Raising a lower bound one three-body moment at a time: 6 electrons in 5 orbitals of the molecule C#CC(C)=O with its C3–O bond stretched to 1.85 Å

The molecule C₄H₄O (SMILES C#CC(C)=O, with its heavy atoms numbered from the left), with its C3–O bond stretched from 1.21 to 1.85 Å. Bond lengths in Å: C3–C4 1.51. We keep 6 electrons in 5 atom-centred combinations of RHF/6-31G* orbitals, and freeze the other 30. They are 1 = sp(C3→C4), 2 = sp(C4→C3), 3 = sp(C3→O), 4 = p(O→C3), 5 = pz(O).

Let a_p and b_p remove an up and a down electron from orbital p, and E_pq = a_p†a_q + b_p†b_q. Then H = Σ h_pq E_pq + ½ Σ (pq|rs) (E_pq E_rs − δ_qr E_ps) is defined by these rounded integrals, with h_pq = h_qp and (pq|rs) = (qp|rs) = (rs|pq). Any others are set to zero. That can drop small repulsion integrals, apart from their mean field, which we add to h. With that and the rounding, this H is only a model of the active space. Energies are in millihartree.
h11 = −2547, h22 = −1981, h33 = −2662, h44 = −2573, h55 = −2435, h12 = −479, h13 = −128, h14 = 15, h23 = −89, h24 = −23, h34 = −173
(11|11) = 827, (11|22) = 503, (11|33) = 583, (11|44) = 277, (11|55) = 263, (22|22) = 782, (22|33) = 342, (22|44) = 204, (22|55) = 198, (33|33) = 722, (33|44) = 383, (33|55) = 346, (44|44) = 839, (44|55) = 696, (55|55) = 717
(12|12) = 16, (13|13) = 48, (15|15) = 2, (23|23) = 8, (34|34) = 9, (35|35) = 7, (45|45) = 42
(11|12) = 25, (11|13) = 29, (11|14) = 13, (11|23) = 2, (11|34) = −4, (22|12) = 22, (22|13) = 23, (22|14) = 8, (22|23) = −35, (22|24) = −2, (33|12) = −8, (33|13) = 9, (33|23) = 29, (33|34) = 11, (44|12) = −4, (44|14) = −9, (44|23) = 16, (44|24) = −2, (44|34) = −23, (55|12) = −2, (55|14) = −7, (55|23) = 14, (55|34) = −20
(12|13) = 6, (12|23) = −3, (13|14) = −2, (13|23) = −6

E₀ is the lowest energy of this finite-basis H for N↑ = 3 up and N↓ = 3 down electrons. Write u_p = a_p†a_p and d_p = b_p†b_p for the occupations. ⟨H⟩ is linear in the moments, the expectation values of normal-ordered products, which make up the reduced density matrices (RDMs). As H is real, we can take the state to be real, so that a product and its adjoint have the same moment. We also average every state over exchanging up and down, so that ⟨d1⟩ = ⟨u1⟩ and so on. Minimizing ⟨H⟩ over all values of the moments that meet a chosen set of necessary conditions is a semidefinite program, and gives a lower bound (the variational 2-RDM method, or bootstrap).

The N-representability conditions that we impose are:
- Sum rules: ⟨(N↑ − 3)X⟩ = ⟨(N↓ − 3)X⟩ = 0, where X is 1, a_p†a_q or b_p†b_q.
- Products of occupations have the moments of some probability distribution over determinants. Any other moment has the box bounds ±0.5.
- The square O†O has ⟨O†O⟩ ≥ 0 for every real combination O of the operators in a chosen basis, so that their moment matrix ⟨A†B⟩ is positive semidefinite. It has a block for each way of changing N↑ and N↓, up to exchanging them: a†a (with b†b and 1), a†b, aa, ba, a†a†, a†b†, a and a†. Complete blocks give the P (pair), Q (hole pair) and G (particle–hole) conditions.

This H is small enough to diagonalize, so we do that first. To make a trial state, we take the main kets of the exact lowest state, and optimize and round their amplitudes. This trial state, which we don't normalize, gives an upper bound. In its kets, pq creates the singlet pair a_p†b_q† + a_q†b_p†, and pp creates a_p†b_p†.
ψ = 100|12 33 55⟩ + 86|11 33 55⟩ + 86|12 34 55⟩ + 84|22 33 55⟩ + 80|11 34 55⟩ + 65|22 34 55⟩ + 36|11 44 55⟩ + 36|12 44 55⟩ + 25|22 44 55⟩ − 12|12 33 44⟩ − 12|24 33 55⟩ − 10|11 33 44⟩ − 10|14 33 55⟩ − 10|22 33 44⟩ − 4|13 22 55⟩ + 4|13 44 55⟩ + 4|23 44 55⟩ − 3|11 22 55⟩ + 3|13 24 55⟩ − 3|14 22 55⟩ + 2|11 23 55⟩
Its energy is U ≈ −9828.577, and its correlation energy, counted from the determinant of its most occupied natural orbitals, is 40. The orbitals hold 1.06, 0.94, 1.34, 0.67 and 1.99 electrons. By the gap we mean U minus the lower bound, and by a gain or loss a rise or fall of the lower bound.

Let T be a product that moves one or two electrons, and let Π project on a pattern of occupations of some spin orbitals that T leaves alone, its spectators. The Cauchy–Schwarz inequality gives |⟨ΠT⟩| ≤ √(⟨ΠT†T⟩⟨ΠTT†⟩), which is the condition from a 2×2 moment matrix. For T = a1†a2, say, T†T = u2(1 − u1) and TT† = u1(1 − u2). So the right side has the probabilities of the determinants that ΠT acts on and leads to, and our distribution gives both. With one spectator for a T that moves two electrons, or two for a T that moves one, the left sides for all the patterns share a single new three-body moment z: the average of T times the spectators' occupations. Each confines z to an interval, and if the intervals don't meet, the minimizer is ruled out.

We start with these operators in the basis:
Complete blocks: aa, ba, a†a†, a†b†
The bound is then −9861.3.

At each step we add one three-body moment with its inequalities. A candidate's conflict is the highest lower end of its intervals minus the lowest upper end, which is never positive in a true state. We work it out for every new moment whose patterns can all occur. Where it is positive, we shortlist the moments with the largest conflicts, the best by a cheap score that uses ψ, and a few at random. We try each candidate by solving again, and keep the best. Those that we show or work through are picked afterwards: the winner, and a random sample of the others. Choices are made before rounding, and ties or very near ties are broken arbitrarily. Gains, losses and computed bounds follow from the rounded gaps, so a very small gain or loss shows as zero. Moments, matrix entries, weights and other diagnostics are each rounded from unrounded values, so they can disagree in the last digits, or show as zero when small. Numbers are computed in floating point unless they are called proved. Proved bounds are rounded outwards, and the windows between them come from the printed numbers, as do percentages. By the minimizer we mean the optimal moments, taken near their analytic centre if they aren't unique.

Step 1. The gap is 32.7. We try 21 candidates, and show 8.
The off-diagonal moments that lower the minimizer's energy most, relative to ψ, are ⟨a2†a3⟩ = 0.048 (0.031 in ψ; coefficient −356 in ⟨H⟩, counting every term with this moment), ⟨u2a1†a3⟩ = −0.025 (−0.008 in ψ; coefficient 104 in ⟨H⟩), ⟨a1†a4⟩ = −0.057 (−0.036 in ψ; coefficient 60 in ⟨H⟩) and ⟨d2a2†a3⟩ = 0.026 (0.017 in ψ; coefficient −140 in ⟨H⟩).
The minimizer's likeliest determinants, leaving out mirror images, have these probabilities (and in ψ): u2u3u5d2d3d5 0.15 (0.078), u1u4u5d2d3d5 0.11 (0.077), u1u3u5d2d3d5 0.10 (0.11), u1u3u5d2d4d5 0.10 (0.082), u1u3u5d1d4d5 0.083 (0.071), u1u4u5d1d4d5 0.037 (0.014), u2u3u4d2d3d4 0.0077 (0.0011).
Take T = a3†a4 and z = ⟨d2d3T⟩. The minimizer has ⟨T⟩ = 0.445 (0.4441 in ψ; coefficient −692 in ⟨H⟩), ⟨d2T⟩ = 0.188 (0.206 in ψ; coefficient 0 in ⟨H⟩) and ⟨d3T⟩ = 0.325 (0.3262 in ψ; coefficient 44 in ⟨H⟩).
For d2 = 1 and d3 = 1, |z| ≤ √(0.1058 × 0.252) = 0.163.
For d2 = 1 and d3 = 0, |⟨d2T⟩ − z| ≤ √(0.0063 × 0.100) = 0.025, so 0.163 ≤ z ≤ 0.213.
For d2 = 0 and d3 = 1, |⟨d3T⟩ − z| ≤ √(0.183 × 0.1002) = 0.135, so 0.190 ≤ z ≤ 0.460.
For d2 = 0 and d3 = 0, |⟨T⟩ − ⟨d2T⟩ − ⟨d3T⟩ + z| ≤ √(0.0381 × 0.189) = 0.085, so −0.017 ≤ z ≤ 0.153.
The conflict is 0.037, and adding z gains 13.7.
Other candidates:
T | spectators | conflict | gain
a1†a2 | u3, d1 | 0.040 | 12.1
a1†a2 | d3, d4 | 0.0023 | 0.0
a3†a4 | u1, d4 | 0.040 | 15.8
a3†a4 | d1, d4 | 0.039 | 13.9
a3†a4 | d2, d5 | 0.0044 | 0.3
a1†a3†a4a2 | d1 | 0.077 | 6.9
a1†b3†b4a2 | u3 | 0.070 | 8.0
We keep T = a3†a4 with spectators u1 and d4.

Step 2. The gap is 16.90. We try 20 candidates, and show 8.
(a) Take T = a3†a4 and z = ⟨d1d3T⟩. The minimizer has ⟨T⟩ = 0.4359 (0.444 in ψ; coefficient −692 in ⟨H⟩), ⟨d1T⟩ = 0.2480 (0.238 in ψ; coefficient −16 in ⟨H⟩) and ⟨d3T⟩ = 0.3216 (0.326 in ψ; coefficient 44 in ⟨H⟩).
For d1 = 1 and d3 = 1, |z| ≤ √(0.1762 × 0.1485) = 0.1618.
For d1 = 1 and d3 = 0, |⟨d1T⟩ − z| ≤ √(0.04488 × 0.1566) = 0.0838, so 0.1642 ≤ z ≤ 0.3318.
For d1 = 0 and d3 = 1, |⟨d3T⟩ − z| ≤ √(0.1032 × 0.2297) = 0.1540, so 0.1676 ≤ z ≤ 0.4756.
For d1 = 0 and d3 = 0, |⟨T⟩ − ⟨d1T⟩ − ⟨d3T⟩ + z| ≤ √(0.00336 × 0.1118) = 0.0194, so 0.1143 ≤ z ≤ 0.1531.
The conflict is 0.0145, and adding z gains 2.59.
(b) Take T = a3†a4 and z = ⟨d4d5T⟩. The minimizer has ⟨T⟩ = 0.4359 (0.444 in ψ; coefficient −692 in ⟨H⟩), ⟨d4T⟩ = 0.1248 (0.119 in ψ; coefficient −92 in ⟨H⟩) and ⟨d5T⟩ = 0.4303 (0.444 in ψ; coefficient −80 in ⟨H⟩).
For d4 = 1 and d5 = 1, |z| ≤ √(0.04095 × 0.2728) = 0.1057.
For d4 = 1 and d5 = 0, |⟨d4T⟩ − z| ≤ √(0.0174 × 0.00184) = 0.0057, so 0.1191 ≤ z ≤ 0.1305.
For d4 = 0 and d5 = 1, |⟨d5T⟩ − z| ≤ √(0.2692 × 0.3720) = 0.3165, so 0.1138 ≤ z ≤ 0.7468.
For d4 = 0 and d5 = 0, |⟨T⟩ − ⟨d4T⟩ − ⟨d5T⟩ + z| ≤ √(0.00010 × 0) = 0.0000, so 0.1192 ≤ z ≤ 0.1192.
The conflict is 0.0135, and adding z gains 1.63.
Other candidates:
T | spectators | conflict | gain
a1†a2 | u5, d1 | 0.010 | 0.61
a1†a2 | d1, d3 | 0.010 | 5.39
a1†a2 | d1, d4 | 0.014 | 2.37
a1†a2 | d2, d3 | 0.010 | 5.71
a1†a3 | u2, d3 | 0.020 | 0.22
a1†b3†b4a2 | u3 | 0.030 | 2.96
We keep T = a1†a2 with spectators d2 and d3.

Step 3. The gap is 11.19. We try 20 candidates, and show 9.
Off the diagonal, the energy is lowered most by ⟨a2†a3⟩ = 0.038 (0.031 in ψ; coefficient −356 in ⟨H⟩), ⟨a1†a3⟩ = 0.019 (0.015 in ψ; coefficient −512 in ⟨H⟩), ⟨d2a2†a3⟩ = 0.030 (0.017 in ψ; coefficient −140 in ⟨H⟩) and ⟨a1†b3†b1a3⟩ = −0.017 (−0.005 in ψ; coefficient 96 in ⟨H⟩).
(a) Take T = a3†a4 and z = ⟨u2d3T⟩. The minimizer has ⟨T⟩ = 0.4374 (0.444 in ψ; coefficient −692 in ⟨H⟩), ⟨u2T⟩ = 0.1916 (0.208 in ψ; coefficient 0 in ⟨H⟩) and ⟨d3T⟩ = 0.3225 (0.326 in ψ; coefficient 44 in ⟨H⟩).
For u2 = 1 and d3 = 1, |z| ≤ √(0.1136 × 0.2077) = 0.1536.
For u2 = 1 and d3 = 0, |⟨u2T⟩ − z| ≤ √(0.02315 × 0.1138) = 0.0513, so 0.1403 ≤ z ≤ 0.2429.
For u2 = 0 and d3 = 1, |⟨d3T⟩ − z| ≤ √(0.1693 × 0.1656) = 0.1674, so 0.1551 ≤ z ≤ 0.4899.
For u2 = 0 and d3 = 0, |⟨T⟩ − ⟨u2T⟩ − ⟨d3T⟩ + z| ≤ √(0.02456 × 0.1603) = 0.0627, so 0.0140 ≤ z ≤ 0.1394.
The conflict is 0.0157, and adding z gains 2.12.
(b) Take T = a1†b3†b2a4 and z = ⟨u2T⟩. The minimizer has ⟨T⟩ = −0.024 (−0.004 in ψ; coefficient 0 in ⟨H⟩).
For u2 = 1, |z| ≤ √(0.016 × 0.00012) = 0.001.
For u2 = 0, |⟨T⟩ − z| ≤ √(0 × 0.057) = 0.000, so −0.024 ≤ z ≤ −0.024.
The conflict is 0.023, and adding z gains 0.54.
Other candidates:
T | spectators | conflict | gain
a1†a2 | u4, d2 | 0.0076 | 0.42
a1†a2 | d1, d2 | 0.0022 | 0.18
a3†a4 | u2, d4 | 0.015 | 1.00
a3†a4 | d4, d5 | 0.026 | 2.49
a1†b3†b4a2 | u3 | 0.024 | 1.73
a1†b4†b2a3 | d1 | 0.020 | 0.37
a3†b5†b3a5 | u4 | 0.014 | 0.18
We keep T = a3†a4 with spectators d4 and d5.

Step 4. The gap is 8.70. We try 21 candidates, and show 10.
The minimizer's likeliest determinants, leaving out mirror images, have these probabilities (and in ψ): u1u3u5d2d3d5 0.10 (0.11), u2u3u5d2d3d5 0.10 (0.078), u1u4u5d2d3d5 0.091 (0.077), u1u3u5d2d4d5 0.085 (0.082), u1u3u5d1d4d5 0.070 (0.071), u1u3u5d1d3d5 0.067 (0.082), u1u4u5d1d4d5 0.032 (0.014).
Take T = a1†b3†b2a4 and z = ⟨d4T⟩. The minimizer has ⟨T⟩ = −0.035 (−0.004 in ψ; coefficient 0 in ⟨H⟩).
For d4 = 1, |z| ≤ √(0.0091 × 0.00085) = 0.003.
For d4 = 0, |⟨T⟩ − z| ≤ √(0.00076 × 0.067) = 0.007, so −0.042 ≤ z ≤ −0.028.
The conflict is 0.025, and adding z gains 0.69.
Other candidates:
T | spectators | conflict | gain
a1†a3 | u4, d2 | 0.013 | 0.13
a1†a3 | d3, d5 | 0.0033 | 0.03
a2†a3 | u4, d2 | 0.013 | 0.20
a2†a4 | u3, d2 | 0.018 | 0.13
a1†b3†b2a4 | u2 | 0.025 | 0.68
a1†b4†b1a4 | u2 | 0.022 | 0.35
a1†b4†b2a3 | d1 | 0.021 | 0.58
a4†b4†b5a5 | u1 | 0.014 | 0.24
a4†b4†b5a5 | u2 | 0.014 | 0.24
We keep T = a1†b3†b2a4 with spectator d4.

Step 5. The gap is 8.01. We try 20 candidates, and show 7.
Off the diagonal, the energy is lowered most by ⟨a2†a3⟩ = 0.037 (0.031 in ψ; coefficient −356 in ⟨H⟩), ⟨a1†b3†b1a3⟩ = −0.018 (−0.005 in ψ; coefficient 96 in ⟨H⟩), ⟨d2a2†a3⟩ = 0.025 (0.017 in ψ; coefficient −140 in ⟨H⟩) and ⟨a1†b1†b3a3⟩ = −0.014 (−0.003 in ψ; coefficient 96 in ⟨H⟩).
(a) Take T = a1†b2†b3a4 and z = ⟨d1T⟩. The minimizer has ⟨T⟩ = 0.0164 (0.003 in ψ; coefficient 0 in ⟨H⟩).
For d1 = 1, |z| ≤ √(0.091 × 0) = 0.0000.
For d1 = 0, |⟨T⟩ − z| ≤ √(0 × 0.090) = 0.0000, so 0.0164 ≤ z ≤ 0.0164.
The conflict is 0.0164, and adding z gains 0.27.
(b) Take T = a4†b4†b5a5 and z = ⟨u2T⟩. The minimizer has ⟨T⟩ = −0.0538 (−0.046 in ψ; coefficient 84 in ⟨H⟩).
For u2 = 1, |z| ≤ √(0.2053 × 0.00768) = 0.0397.
For u2 = 0, |⟨T⟩ − z| ≤ √(0.17 × 0) = 0.0000, so −0.0538 ≤ z ≤ −0.0538.
The conflict is 0.0141, and adding z gains 0.23.
Other candidates:
T | spectators | conflict | gain
a1†a2 | u4, d1 | 0.0046 | 0.17
a1†a2 | d2, d5 | 0.0036 | 0.13
a2†a4 | u1, d2 | 0.015 | 0.20
a1†b2†b4a3 | u2 | 0.018 | 0.36
a1†b5†b3a5 | d1 | 0.0015 | 0.00
We keep T = a1†b2†b4a3 with spectator u2.

Step 6. The gap is 7.65. We try 20 candidates, and show 8.
(a) Take T = a1†a2 and z = ⟨u4d1T⟩. The minimizer has ⟨T⟩ = 0.4875 (0.4903 in ψ; coefficient −1916 in ⟨H⟩), ⟨d1T⟩ = 0.2612 (0.2619 in ψ; coefficient 100 in ⟨H⟩) and ⟨u4T⟩ = 0.1598 (0.164 in ψ; coefficient −16 in ⟨H⟩).
For u4 = 1 and d1 = 1, |z| ≤ √(0.09125 × 0.1020) = 0.0965.
For u4 = 1 and d1 = 0, |⟨u4T⟩ − z| ≤ √(0.04804 × 0.0969) = 0.0682, so 0.0916 ≤ z ≤ 0.2280.
For u4 = 0 and d1 = 1, |⟨d1T⟩ − z| ≤ √(0.1962 × 0.1390) = 0.1651, so 0.0961 ≤ z ≤ 0.4263.
For u4 = 0 and d1 = 0, |⟨T⟩ − ⟨d1T⟩ − ⟨u4T⟩ + z| ≤ √(0.1314 × 0.1896) = 0.1578, so −0.2243 ≤ z ≤ 0.0913.
The conflict is 0.0048, and adding z gains 0.19.
(b) Take T = a1†a2 and z = ⟨u4d2T⟩. The minimizer has ⟨T⟩ = 0.4875 (0.4903 in ψ; coefficient −1916 in ⟨H⟩), ⟨u4T⟩ = 0.1598 (0.164 in ψ; coefficient −16 in ⟨H⟩) and ⟨d2T⟩ = 0.2248 (0.2270 in ψ; coefficient 88 in ⟨H⟩).
For u4 = 1 and d2 = 1, |z| ≤ √(0.04897 × 0.0966) = 0.0688.
For u4 = 1 and d2 = 0, |⟨u4T⟩ − z| ≤ √(0.09033 × 0.1023) = 0.0961, so 0.0637 ≤ z ≤ 0.2559.
For u4 = 0 and d2 = 1, |⟨d2T⟩ − z| ≤ √(0.1296 × 0.1896) = 0.1568, so 0.0680 ≤ z ≤ 0.3816.
For u4 = 0 and d2 = 0, |⟨T⟩ − ⟨u4T⟩ − ⟨d2T⟩ + z| ≤ √(0.1980 × 0.1390) = 0.1659, so −0.2688 ≤ z ≤ 0.0630.
The conflict is 0.0050, and adding z gains 0.24.
Other candidates:
T | spectators | conflict | gain
a1†a2 | d3, d5 | 0.0010 | 0.01
a2†a4 | u1, d2 | 0.015 | 0.22
a3†a4 | u1, d3 | 0.0010 | 0.05
a1†b2†b1a4 | u2 | 0.018 | 0.34
a1†b3†b2a2 | d4 | 0.016 | 0.29
a1†b5†b2a5 | d3 | 0.0010 | 0.01
We keep T = a1†b2†b1a4 with spectator u2.

Step 7. The gap is 7.31. We try 18 candidates, and show 8.
Off the diagonal, the energy is lowered most by ⟨a2†a3⟩ = 0.037 (0.031 in ψ; coefficient −356 in ⟨H⟩), ⟨a1†b3†b1a3⟩ = −0.017 (−0.005 in ψ; coefficient 96 in ⟨H⟩), ⟨d2a2†a3⟩ = 0.024 (0.017 in ψ; coefficient −140 in ⟨H⟩) and ⟨a1†b1†b3a3⟩ = −0.010 (−0.003 in ψ; coefficient 96 in ⟨H⟩).
The minimizer's likeliest determinants, leaving out mirror images, have these probabilities (and in ψ): u2u3u5d2d3d5 0.10 (0.078), u1u3u5d2d3d5 0.10 (0.11), u1u4u5d2d3d5 0.10 (0.077), u1u3u5d2d4d5 0.090 (0.082), u1u3u5d1d3d5 0.074 (0.082), u1u3u5d1d4d5 0.064 (0.071), u1u4u5d1d4d5 0.037 (0.014).
(a) Take T = a1†a2 and z = ⟨d2d4T⟩. The minimizer has ⟨T⟩ = 0.4880 (0.4903 in ψ; coefficient −1916 in ⟨H⟩), ⟨d2T⟩ = 0.2255 (0.2270 in ψ; coefficient 88 in ⟨H⟩) and ⟨d4T⟩ = 0.1629 (0.1646 in ψ; coefficient −16 in ⟨H⟩).
For d2 = 1 and d4 = 1, |z| ≤ √(0.04979 × 0.0901) = 0.0670.
For d2 = 1 and d4 = 0, |⟨d2T⟩ − z| ≤ √(0.1294 × 0.1967) = 0.1595, so 0.0660 ≤ z ≤ 0.3850.
For d2 = 0 and d4 = 1, |⟨d4T⟩ − z| ≤ √(0.09949 × 0.1024) = 0.1009, so 0.0620 ≤ z ≤ 0.2638.
For d2 = 0 and d4 = 0, |⟨T⟩ − ⟨d2T⟩ − ⟨d4T⟩ + z| ≤ √(0.1889 × 0.1384) = 0.1617, so −0.2613 ≤ z ≤ 0.0621.
The conflict is 0.0039, and adding z gains 0.17.
(b) Take T = a1†a3 and z = ⟨u5d3T⟩. The minimizer has ⟨T⟩ = 0.01287 (0.0148 in ψ; coefficient −512 in ⟨H⟩), ⟨u5T⟩ = 0.01032 (0.015 in ψ; coefficient 0 in ⟨H⟩) and ⟨d3T⟩ = 0.01452 (0.0136 in ψ; coefficient 36 in ⟨H⟩).
For u5 = 1 and d3 = 1, |z| ≤ √(0.2090 × 0.1627) = 0.18440.
For u5 = 1 and d3 = 0, |⟨u5T⟩ − z| ≤ √(0.1222 × 0.03713) = 0.06736, so −0.05704 ≤ z ≤ 0.07768.
For u5 = 0 and d3 = 1, |⟨d3T⟩ − z| ≤ √(0.0086 × 0) = 0.00000, so 0.01452 ≤ z ≤ 0.01452.
For u5 = 0 and d3 = 0, |⟨T⟩ − ⟨u5T⟩ − ⟨d3T⟩ + z| ≤ √(0.00212 × 0.000630) = 0.00116, so 0.01081 ≤ z ≤ 0.01313.
The conflict is 0.00139, and adding z gains 0.01.
Other candidates:
T | spectators | conflict | gain
a1†a2 | u3, d1 | 0.0028 | 0.25
a3†b4†b5a5 | u1 | 0.016 | 0.29
a3†b4†b5a5 | u2 | 0.016 | 0.28
a3†b4†b5a5 | d2 | 0.015 | 0.26
a4†b4†b5a5 | u1 | 0.014 | 0.27
a4†b4†b5a5 | u2 | 0.014 | 0.27
We keep T = a3†b4†b5a5 with spectator u1.

Step 8. The gap is 7.02. We try 20 candidates, and show 8.
(a) Take T = a1†a2 and z = ⟨u4d2T⟩. The minimizer has ⟨T⟩ = 0.4881 (0.4903 in ψ; coefficient −1916 in ⟨H⟩), ⟨u4T⟩ = 0.1613 (0.1638 in ψ; coefficient −16 in ⟨H⟩) and ⟨d2T⟩ = 0.2255 (0.2270 in ψ; coefficient 88 in ⟨H⟩).
For u4 = 1 and d2 = 1, |z| ≤ √(0.04586 × 0.0998) = 0.0677.
For u4 = 1 and d2 = 0, |⟨u4T⟩ − z| ≤ √(0.09210 × 0.1016) = 0.0967, so 0.0646 ≤ z ≤ 0.2580.
For u4 = 0 and d2 = 1, |⟨d2T⟩ − z| ≤ √(0.1335 × 0.1867) = 0.1579, so 0.0676 ≤ z ≤ 0.3834.
For u4 = 0 and d2 = 0, |⟨T⟩ − ⟨u4T⟩ − ⟨d2T⟩ + z| ≤ √(0.1962 × 0.1394) = 0.1654, so −0.2667 ≤ z ≤ 0.0641.
The conflict is 0.0035, and adding z gains 0.09.
(b) Take T = a1†a2 and z = ⟨d2d4T⟩. The minimizer has ⟨T⟩ = 0.48812 (0.4903 in ψ; coefficient −1916 in ⟨H⟩), ⟨d2T⟩ = 0.22547 (0.2270 in ψ; coefficient 88 in ⟨H⟩) and ⟨d4T⟩ = 0.16427 (0.1646 in ψ; coefficient −16 in ⟨H⟩).
For d2 = 1 and d4 = 1, |z| ≤ √(0.04573 × 0.09221) = 0.06494.
For d2 = 1 and d4 = 0, |⟨d2T⟩ − z| ≤ √(0.1336 × 0.1943) = 0.16112, so 0.06435 ≤ z ≤ 0.38659.
For d2 = 0 and d4 = 1, |⟨d4T⟩ − z| ≤ √(0.1016 × 0.1025) = 0.10205, so 0.06222 ≤ z ≤ 0.26632.
For d2 = 0 and d4 = 0, |⟨T⟩ − ⟨d2T⟩ − ⟨d4T⟩ + z| ≤ √(0.1867 × 0.1385) = 0.16080, so −0.25918 ≤ z ≤ 0.06242.
The conflict is 0.00193, and adding z gains 0.03.
Other candidates:
T | spectators | conflict | gain
a1†a2 | u4, d1 | 0.0035 | 0.06
a1†a3†a4a2 | d3 | 0.014 | 0.22
a1†a3†a4a2 | d4 | 0.011 | 0.16
a2†b3†b2a3 | u1 | 0.0044 | 0.01
a2†b3†b2a4 | d5 | 0.0015 | 0.00
a1†b4†b3a4 | u2 | 0.010 | 0.05
We keep T = a1†a3†a4a2 with spectator d3.

Step 9. The gap is 6.80. We try 20 candidates, and show 8.
Off the diagonal, the energy is lowered most by ⟨a2†a3⟩ = 0.037 (0.031 in ψ; coefficient −356 in ⟨H⟩), ⟨a1†b3†b1a3⟩ = −0.019 (−0.005 in ψ; coefficient 96 in ⟨H⟩), ⟨d2a2†a3⟩ = 0.025 (0.017 in ψ; coefficient −140 in ⟨H⟩) and ⟨a1†b1†b3a3⟩ = −0.010 (−0.003 in ψ; coefficient 96 in ⟨H⟩).
(a) Take T = a1†a2 and z = ⟨u3d1T⟩. The minimizer has ⟨T⟩ = 0.4883 (0.4903 in ψ; coefficient −1916 in ⟨H⟩), ⟨d1T⟩ = 0.2613 (0.2619 in ψ; coefficient 100 in ⟨H⟩) and ⟨u3T⟩ = 0.3285 (0.3292 in ψ; coefficient −8 in ⟨H⟩).
For u3 = 1 and d1 = 1, |z| ≤ √(0.1967 × 0.1395) = 0.1656.
For u3 = 1 and d1 = 0, |⟨u3T⟩ − z| ≤ √(0.1406 × 0.1902) = 0.1635, so 0.1650 ≤ z ≤ 0.4920.
For u3 = 0 and d1 = 1, |⟨d1T⟩ − z| ≤ √(0.09110 × 0.1001) = 0.0955, so 0.1658 ≤ z ≤ 0.3568.
For u3 = 0 and d1 = 0, |⟨T⟩ − ⟨d1T⟩ − ⟨u3T⟩ + z| ≤ √(0.03947 × 0.0977) = 0.0621, so 0.0394 ≤ z ≤ 0.1636.
The conflict is 0.0022, and adding z gains 0.19.
(b) Take T = a1†a3 and z = ⟨u4d1T⟩. The minimizer has ⟨T⟩ = 0.0106 (0.015 in ψ; coefficient −512 in ⟨H⟩), ⟨d1T⟩ = 0.0079 (0.0084 in ψ; coefficient 116 in ⟨H⟩) and ⟨u4T⟩ = 0.0269 (0.023 in ψ; coefficient 0 in ⟨H⟩).
For u4 = 1 and d1 = 1, |z| ≤ √(0.00354 × 0.1001) = 0.0188.
For u4 = 1 and d1 = 0, |⟨u4T⟩ − z| ≤ √(0.00712 × 0.0982) = 0.0264, so 0.0005 ≤ z ≤ 0.0533.
For u4 = 0 and d1 = 1, |⟨d1T⟩ − z| ≤ √(0.19 × 0) = 0.0000, so 0.0079 ≤ z ≤ 0.0079.
For u4 = 0 and d1 = 0, |⟨T⟩ − ⟨d1T⟩ − ⟨u4T⟩ + z| ≤ √(0.135 × 0.000816) = 0.0105, so 0.0137 ≤ z ≤ 0.0347.
The conflict is 0.0058, and adding z gains 0.10.
Other candidates:
T | spectators | conflict | gain
a1†a2 | u4, d1 | 0.0022 | 0.05
a1†a2 | u4, d2 | 0.0023 | 0.07
a1†a3 | u2, d5 | 0.0016 | 0.01
a2†a3 | u1, d3 | 0.0019 | 0.00
a2†b4†b3a3 | u4 | 0.012 | 0.06
a1†b5†b1a5 | u4 | 0.0069 | 0.02
We keep T = a1†a2 with spectators u3 and d1.

Step 10. The gap is 6.61. We try 20 candidates, and show 8.
The minimizer's likeliest determinants, leaving out mirror images, have these probabilities (and in ψ): u2u3u5d2d3d5 0.11 (0.078), u1u3u5d2d3d5 0.10 (0.11), u1u3u5d2d4d5 0.094 (0.082), u1u4u5d2d3d5 0.094 (0.077), u1u3u5d1d3d5 0.077 (0.082), u1u3u5d1d4d5 0.063 (0.071), u1u4u5d1d4d5 0.037 (0.014).
(a) Take T = a2†a3 and z = ⟨u1d2T⟩. The minimizer has ⟨T⟩ = 0.0373 (0.031 in ψ; coefficient −356 in ⟨H⟩), ⟨u1T⟩ = 0.0165 (0.009 in ψ; coefficient −16 in ⟨H⟩) and ⟨d2T⟩ = 0.0257 (0.017 in ψ; coefficient −140 in ⟨H⟩).
For u1 = 1 and d2 = 1, |z| ≤ √(0.193 × 0.000366) = 0.0084.
For u1 = 1 and d2 = 0, |⟨u1T⟩ − z| ≤ √(0.141 × 0.000691) = 0.0099, so 0.0066 ≤ z ≤ 0.0264.
For u1 = 0 and d2 = 1, |⟨d2T⟩ − z| ≤ √(0.00230 × 0.0409) = 0.0097, so 0.0160 ≤ z ≤ 0.0354.
For u1 = 0 and d2 = 0, |⟨T⟩ − ⟨u1T⟩ − ⟨d2T⟩ + z| ≤ √(0.00096 × 0.0940) = 0.0095, so −0.0046 ≤ z ≤ 0.0144.
The conflict is 0.0076, and adding z gains 0.22.
(b) Take T = a2†b4†b3a3 and z = ⟨u1T⟩. The minimizer has ⟨T⟩ = 0.0183 (0.011 in ψ; coefficient 0 in ⟨H⟩).
For u1 = 1, |z| ≤ √(0.17 × 0.0000071) = 0.0011.
For u1 = 0, |⟨T⟩ − z| ≤ √(0.00236 × 0.0141) = 0.0058, so 0.0125 ≤ z ≤ 0.0241.
The conflict is 0.0114, and adding z gains 0.05.
Other candidates:
T | spectators | conflict | gain
a1†a2 | d1, d4 | 0.0016 | 0.03
a1†a3 | u2, d1 | 0.0051 | 0.00
a2†a4 | u1, d1 | 0.0080 | 0.14
a1†b2†b3a3 | u2 | 0.0080 | 0.02
a1†b2†b3a4 | d1 | 0.0094 | 0.11
a2†b4†b3a3 | u4 | 0.012 | 0.11
We keep T = a2†a3 with spectators u1 and d2.

Step 11. The gap is 6.39. We try 20 candidates, and show 7.
Off the diagonal, the energy is lowered most by ⟨a2†a3⟩ = 0.037 (0.031 in ψ; coefficient −356 in ⟨H⟩), ⟨a1†b3†b1a3⟩ = −0.019 (−0.005 in ψ; coefficient 96 in ⟨H⟩), ⟨d2a2†a3⟩ = 0.024 (0.017 in ψ; coefficient −140 in ⟨H⟩) and ⟨u2a1†a3⟩ = −0.014 (−0.008 in ψ; coefficient 104 in ⟨H⟩).
(a) Take T = a1†a3 and z = ⟨u4d1T⟩. The minimizer has ⟨T⟩ = 0.0103 (0.015 in ψ; coefficient −512 in ⟨H⟩), ⟨d1T⟩ = 0.0077 (0.0084 in ψ; coefficient 116 in ⟨H⟩) and ⟨u4T⟩ = 0.0264 (0.0232 in ψ; coefficient 0 in ⟨H⟩).
For u4 = 1 and d1 = 1, |z| ≤ √(0.00401 × 0.0995) = 0.0200.
For u4 = 1 and d1 = 0, |⟨u4T⟩ − z| ≤ √(0.00508 × 0.0929) = 0.0217, so 0.0047 ≤ z ≤ 0.0481.
For u4 = 0 and d1 = 1, |⟨d1T⟩ − z| ≤ √(0.19 × 0) = 0.0000, so 0.0077 ≤ z ≤ 0.0077.
For u4 = 0 and d1 = 0, |⟨T⟩ − ⟨d1T⟩ − ⟨u4T⟩ + z| ≤ √(0.134 × 0.000829) = 0.0105, so 0.0133 ≤ z ≤ 0.0343.
The conflict is 0.0056, and adding z gains 0.06.
(b) Take T = a1†b4†b3a4 and z = ⟨u2T⟩. The minimizer has ⟨T⟩ = −0.0338 (−0.023 in ψ; coefficient 0 in ⟨H⟩).
For u2 = 1, |z| ≤ √(0.12 × 0) = 0.0000.
For u2 = 0, |⟨T⟩ − z| ≤ √(0.00247 × 0.1577) = 0.0197, so −0.0535 ≤ z ≤ −0.0141.
The conflict is 0.0141, and adding z gains 0.14.
Other candidates:
T | spectators | conflict | gain
a1†a2 | u4, d2 | 0.0024 | 0.11
a2†a3 | u4, d3 | 0.0088 | 0.06
a2†a4 | u1, d1 | 0.0069 | 0.08
a3†a4 | d1, d3 | 0.0022 | 0.11
a1†b2†b3a4 | d1 | 0.0093 | 0.09
We keep T = a1†b4†b3a4 with spectator u2.

With 11 three-body moments, the bound is −9834.83 and the gap is 6.25. We stop here to keep the program small. This is what each of the earlier moments is now worth:
T | spectators | gain when added | loss if removed now
a3†a4 | u1, d4 | 15.8 | 2.88
a1†a2 | d2, d3 | 5.71 | 6.60
a3†a4 | d4, d5 | 2.49 | 2.37
a1†b3†b2a4 | d4 | 0.69 | 0.59
a1†b2†b4a3 | u2 | 0.36 | 0.54
a1†b2†b1a4 | u2 | 0.34 | 0.03
a3†b4†b5a5 | u1 | 0.29 | 0.29
a1†a3†a4a2 | d3 | 0.22 | 0.26
a1†a2 | u3, d1 | 0.19 | 0.32
a2†a3 | u1, d2 | 0.22 | 0.26
For comparison, complete P, Q and G conditions with our distribution over determinants but none of these inequalities would leave a gap of 1.350. Adding the T1 and T2 conditions as well, ⟨O†O + OO†⟩ ≥ 0 for every cubic O, would leave 0.180.

The sum-of-squares certificate for the conditions that we chose, rounded to rational numbers and verified in exact arithmetic, proves E₀ ≥ −9834.83.

With the trial state, we have proved −9834.83 ≤ E₀ ≤ −9828.57, a window of 6.26, or 16% of ψ's correlation energy. Our earlier diagonalization gave E₀ ≈ −9828.76, so the lower bound is off by 6.07 and the upper by 0.19.